H₂⁺ in a hard spheroid

Let r₁ and r₂ be the distances from z = −2 and z = 2 on the axis. An electron is kept to r₁ + r₂ < 20, with ψ = 0 on the boundary and H = −½∇² − 1/r₁ − 1/r₂, in atomic units. Enclose E, the lowest level with L_z = 2, in the 3D continuum.

Bounds are rounded outwards (lower ones down, upper ones up), as are the least and greatest ratios before they are added. Gaps come from the printed numbers.

Removing the wall and merging the charges gives E ≥ −2/9.

With ξ, η = (r₁ ± r₂)/4 and ψ = (x + iy)² f(ξ)g(η), 2r₁r₂(H − ε)ψ/ψ = α(ξ) + β(η), where
  αf = (1 − ξ²)f″ − 6ξf′ − (8εξ² + 8ξ)f,
  βg = (η² − 1)g″ + 6ηg′ + 8εη²g.
For positive f and g that vanish at the wall, min α + min β ≥ 0 proves E ≥ ε, and max α + max β ≤ 0 proves E ≤ ε, since (H − ε)ψ/ψ then has one sign (Barta). Put ξ = 1 + 4t in f and η = 1 − 2t in g, with derivatives in t from now on. When a quotient's numerator and denominator are expanded in t^j(1 − t)^(n − j), it is a weighted mean of the ratios of their coefficients.

At ε = −0.21:
  αf = −(½t + t²)f″ − (1.5 + 6t)f′ − (6.32 + 18.56t − 26.88t²)f, and a finite α needs f″(1) = −5f′(1),
  f = (1 − t)(64 − 235t + 403t² − 402t³ + 242t⁴ − 82t⁵ + 12t⁶) = 64 − 299t + 638t² − 805t³ + 644t⁴ − 324t⁵ + 94t⁶ − 12t⁷,
  α = (44.02 − 12.14t + 330.96t² − 2867.84t³ + 7638.32t⁴ − 9961.04t⁵ + 6943.04t⁶ − 2426.88t⁷ + 322.56t⁸)/(64 − 235t + 403t² − 402t³ + 242t⁴ − 82t⁵ + 12t⁶),
  with ratios 44.02/64 ≈ 0.688, 340.02/277 ≈ 1.228, 1478.54/550 ≈ 2.688, 1328.1/665 ≈ 1.997, 920.02/532 ≈ 1.729, 573.26/285 ≈ 2.011, 153.46/100 ≈ 1.535, 43.1/21 ≈ 2.052, 11/2 ≈ 5.500.
  βg = −(t − t²)g″ − (3 − 6t)g′ − (1.68 − 6.72t + 6.72t²)g,
  g = 2 − t + t²,
  β = (−0.36 + 1.12t − 7.84t² + 13.44t³ − 6.72t⁴)/(2 − t + t²),
  with ratios −0.36/2 ≈ −0.180, −0.32/7 ≈ −0.046, −6.64/10 ≈ −0.664, −0.32/7 ≈ −0.046, −0.36/2 ≈ −0.180.
Since 0.68 − 0.67 > 0, E ≥ −0.21.

At ε = −0.15:
  αf = −(½t + t²)f″ − (1.5 + 6t)f′ − (6.8 + 22.4t − 19.2t²)f,
  f = (1 − t)(30 − 73t + 74t² − 36t³ + 7t⁴) = 30 − 103t + 147t² − 110t³ + 43t⁴ − 7t⁵,
  α = (−49.5 + 8.9t + 659.5t² − 1738.9t³ + 1829.6t⁴ − 848t⁵ + 134.4t⁶)/(30 − 73t + 74t² − 36t³ + 7t⁴),
  with ratios −49.5/30 ≈ −1.650, −288.1/107 ≈ −2.693, −38.5/159 ≈ −0.242, −1.9/130 ≈ −0.015, −83.6/63 ≈ −1.327, −20/17 ≈ −1.176, −4/2 ≈ −2.000.
  βg = −(t − t²)g″ − (3 − 6t)g′ − (1.2 − 4.8t + 4.8t²)g,
  g = 3 − t + t²,
  β = (−0.6 + 1.6t − 6.4t² + 9.6t³ − 4.8t⁴)/(3 − t + t²),
  with ratios −0.6/3 ≈ −0.200, −0.8/11 ≈ −0.073, −5.2/16 ≈ −0.325, −0.8/11 ≈ −0.073, −0.6/3 ≈ −0.200.
Since −0.01 − 0.07 < 0, E ≤ −0.15.

Polynomials fitted to flatten α and β do better, and are checked exactly. Numerical solutions guide the fits and each ε. The ranges are taken at ε ≈ E, and gaps are relative to the free level's binding 1/18 for charge 1. Degrees 2, 3 and 4 gave no enclosure.
degree | range of α | range of β | lower | upper | relative gap | seconds
6 | 0.28 | 2.1e-6 | −0.1853 | −0.1775 | 0.14 | 0.3
8 | 0.028 | 7.2e-9 | −0.18043 | −0.17983 | 0.011 | 0.2
11 | 0.0013 | 1.7e-11 | −0.180164 | −0.180136 | 5.0e-4 | 0.2
15 | 9.5e-6 | 3.0e-16 | −0.18015031 | −0.18015010 | 3.8e-6 | 0.3
20 | 2.1e-8 | 4.0e-16 | −0.18015020485 | −0.18015020440 | 8.1e-9 | 0.3
α and β approach the separation constants 0.2100 and −0.2100 (uncertified).

Varying the wall's ξ:
wall's ξ | lower | upper
3.8 | −0.131154 | −0.131153
5 | −0.180151 | −0.180149
6.6 | −0.192778 | −0.192768
8.2 | −0.194336 | −0.194266